Quantum Max Cut on a graph with 6 vertices and 7 edges

On 6 qubits, hᵢⱼ = (1 − SWAPᵢⱼ)/2 projects on a singlet. Bound the top eigenvalue λ of Σ hᵢⱼ over the 7 edges 1–2, 2–3, 2–4, 2–5, 2–6, 3–4, 5–6.

Bounds are rounded outwards (lower ones down, upper ones up). Percentages come from the printed bounds.

Any state's score bounds λ from below. A maximum cut, {1,3,4,5,6} | {2}, misses 3–4, 5–6, and scores 5/2 as a product state. Singlets on the matching 1–2, 3–4, 5–6 leave 1/4 on the other edges, and score 3 + 4/4 = 4.

From above, a star of d edges has Σh ≤ (d+1)/2, so the positive parts of 2⟨h⟩ − 1 form a fractional matching. Its dual, yᵢ + yⱼ ≥ 1 with y = 1 on {2,4,6} (0 elsewhere), gives λ ≤ (7 + 3)/2 = 5.

Squares of Hermitian operators are nonnegative, and expand by h² = h and {hᵢⱼ, hᵢₖ} = (hᵢⱼ + hᵢₖ − hⱼₖ)/2. Images are under the 8 symmetries generated by (5 6), (3 4) and (3 5)(4 6).
  (3 − 2(h₂₃ + h₂₄ + h₃₄))² = 9 − 6(h₂₃ + h₂₄ + h₃₄), weight 1, 2 images
The weighted sum is ≥ 0, with constant 2×9 = 18. Each coefficient of −h should reach 6:
  1–2: 0, short by 6
  2–3, 2–4, 2–5, 2–6: 6
  3–4, 5–6: 6
Since h ≤ 1, λ ≤ (18 + 6)/6 = 4.

The matching state attains this, so λ = 4 exactly, and the stars are 25% off. At level k of a hierarchy, a semidefinite program finds the best sum of squares of degree-k polynomials in Paulis or swaps:
  Pauli level 1 (5 moments): λ ≤ 4.7501, 19% off
  swap level 1 (15 moments): λ ≤ 4.00001, <0.001% off

Total spin 3 scores 0. For each lower total spin S, the top eigenvalue, and its bound from swap level 1 with ⟨hS²⟩ = S(S+1)⟨h⟩ imposed:
  S = 2, irrep [5,1], dimension 6 − 1 = 5: 3; bound 3.001
  S = 1, irrep [4,2], dimension 15 − 6 = 9: 3.5; bound 3.501
  S = 0, irrep [3,3], dimension 20 − 15 = 5: 4; bound 4.001
Only S = 0 has a bound reaching λ.